Sharing out the kinetic energy in H₅⁴⁺ as a piece of the triangular lattice

Nuclei 1–5, each of charge 1, are fixed in the xy plane at (0,1), (1,0), (1,2), (3,0) and (3,2), with x in units of 0.75 and y in units of 0.75√3. An electron in ℝ³, at distances r₁, …, r₅ from them, has H = −½Δ − 1/r₁ − … − 1/r₅ in atomic units. How well do fragments of fewer than 5 nuclei bound its ground energy E from below?

Bounds are rounded outwards (lower ones down, upper ones up). Gaps, and the percentages of them closed, come from the printed bounds.

The point group C₂v makes the sites within {2,3} and {4,5} equivalent. The distances are
site | to 1 | to 2 | to 3 | to 4 | to 5
1 | 0 | 1.5 | 1.5 | 2.60 | 2.60
2 | 1.5 | 0 | 2.60 | 1.5 | 3
4 | 2.60 | 1.5 | 3 | 0 | 2.60

If H is an average of Hamiltonians with charges on fewer sites, E is at least the average of their ground energies, since H's ground state is a trial state for each of these fragments. If each fragment's weight is shared among its images under C₂v, it's enough to match the total charges 1 on {1}, 2 on {2,3} and 2 on {4,5}. Single atoms do best with charge 5 each and the weights 1/5, 2/5 and 2/5, which gives E ≥ −12.5. For more sites, a search with linear programs picks weights, and charges in steps of 0.5. Beyond pairs it skips some sets of sites, favouring the most spread out. Pairs are certified in spheroidal coordinates, larger fragments by Birman–Schwinger.

With nearest-neighbour pairs:
−½Δ − 3/r₁ − 2/r₂ (sites 1.5 apart) ≥ −5.871, weight 1/3
−½Δ − 2/r₂ − 3/r₄ (sites 1.5 apart) ≥ −5.871, weight 2/3
The charges add up: (1/3)(3) = 1 on {1}; (1/3)(2) + (2/3)(2) = 2 on {2,3}; (2/3)(3) = 2 on {4,5}. So E ≥ −(1/3)(5.871) − (2/3)(5.871) ≥ −5.871.

With all pairs:
−½Δ − 2.5/r₁ − 2.5/r₄ (sites 2.60 apart) ≥ −4.139, weight 2/5
−½Δ − 2.5/r₂ − 2.5/r₃ (sites 2.60 apart) ≥ −4.139, weight 1/5
−½Δ − 2.5/r₂ − 2.5/r₅ (sites 3 apart) ≥ −3.983, weight 2/5
The charges add up: (2/5)(2.5) = 1 on {1}; (1/5)(5) + (2/5)(2.5) = 2 on {2,3}; (2/5)(2.5) + (2/5)(2.5) = 2 on {4,5}. So E ≥ −(2/5)(4.139) − (1/5)(4.139) − (2/5)(3.983) ≥ −4.077.

With triples:
−½Δ − 1.5/r₁ − 1.5/r₂ − 2/r₅ (sites 1.5, 2.60, 3 apart) ≥ −3.187, weight 12/23
−½Δ − 1.5/r₁ − 1.5/r₄ − 1.5/r₅ (sites 2.60, 2.60, 2.60 apart) ≥ −2.513, weight 2/23
−½Δ − 2/r₁ − 2/r₄ − 2/r₅ ≥ −3.739, weight 1/23
−½Δ − 1.5/r₂ − 2/r₃ − 1.5/r₄ (sites 2.60, 1.5, 3 apart) ≥ −3.187, weight 8/23
The charges add up: (12/23)(1.5) + (2/23)(1.5) + (1/23)(2) = 1 on {1}; (12/23)(1.5) + (8/23)(3.5) = 2 on {2,3}; (12/23)(2) + (2/23)(3) + (1/23)(4) + (8/23)(1.5) = 2 on {4,5}. So E ≥ −(12/23)(3.187) − (2/23)(2.513) − (1/23)(3.739) − (8/23)(3.187) ≥ −3.153.

With quadruples:
−½Δ − 1/r₁ − 1/r₂ − 1.5/r₃ − 1.5/r₄ (sites 1.5, 1.5, 2.60, 2.60, 1.5, 3 apart) ≥ −3.016, weight 10/17
−½Δ − 1/r₁ − 1/r₂ − 1/r₄ − 1.5/r₅ (sites 1.5, 2.60, 2.60, 1.5, 3, 2.60 apart) ≥ −2.478, weight 4/17
−½Δ − 1.5/r₁ − 1/r₂ − 1.5/r₄ − 1.5/r₅ ≥ −3.268, weight 2/17
−½Δ − 1.5/r₂ − 1.5/r₃ − 1.5/r₄ − 1.5/r₅ (sites 2.60, 1.5, 3, 3, 1.5, 2.60 apart) ≥ −3.581, weight 1/17
The charges add up: (10/17)(1) + (4/17)(1) + (2/17)(1.5) = 1 on {1}; (10/17)(2.5) + (4/17)(1) + (2/17)(1) + (1/17)(3) = 2 on {2,3}; (10/17)(1.5) + (4/17)(2.5) + (2/17)(3) + (1/17)(3) = 2 on {4,5}. So E ≥ −(10/17)(3.016) − (4/17)(2.478) − (2/17)(3.268) − (1/17)(3.581) ≥ −2.953.

All 5 nuclei together, with 13 Sturmian shells each, give −2.8102 ≤ E ≤ −2.8065 in 2.4 s. Gaps are measured from −2.8065.
fragments | site sets tried | lower | gap/(−E) | previous gap closed | added time
atoms | 3 | −12.5 | 345% | – | –
nearest-neighbour pairs | 2 | −5.871 | 109% | 68% | 0.2 s
all pairs | 6 | −4.077 | 45% | 59% | 0.2 s
triples | 5 | −3.153 | 12% | 73% | 12 s
quadruples | 3 | −2.953 | 5.2% | 58% | 16 s

By weight, the chosen pairs are 2.76 apart, against 2.24 over all 10 pairs. Searching again without one pair and its equivalents takes −4.077 to −4.471 for {1,4}, −4.243 for {2,3} and −4.139 for {2,5}. The pair bound lets each fragment choose its own state, with these uncertified moments:
state | ⟨−½Δ⟩ | ⟨1/r⟩ at 1 | ⟨1/r⟩ at 2,3 | ⟨1/r⟩ at 4,5
{1,4}, charges 2.5, 2.5 | 2.92 | 1.41 | – | 1.41
{2,3}, charges 2.5, 2.5 | 2.92 | – | 1.41 | –
{2,5}, charges 2.5, 2.5 | 3.01 | – | 1.40 | 1.40
all 5 | 0.74 | 0.900 | 0.773 | 0.551
On average they pay 2.96 of kinetic energy for 7.04 of attraction, where the real state pays 0.74 for 3.5.

The nuclei repel by at least 4.872, so the −4.077 from all pairs, unlike the atoms' bound, puts this geometry above −0.5, the energy of hydrogen and 4 distant bare nuclei.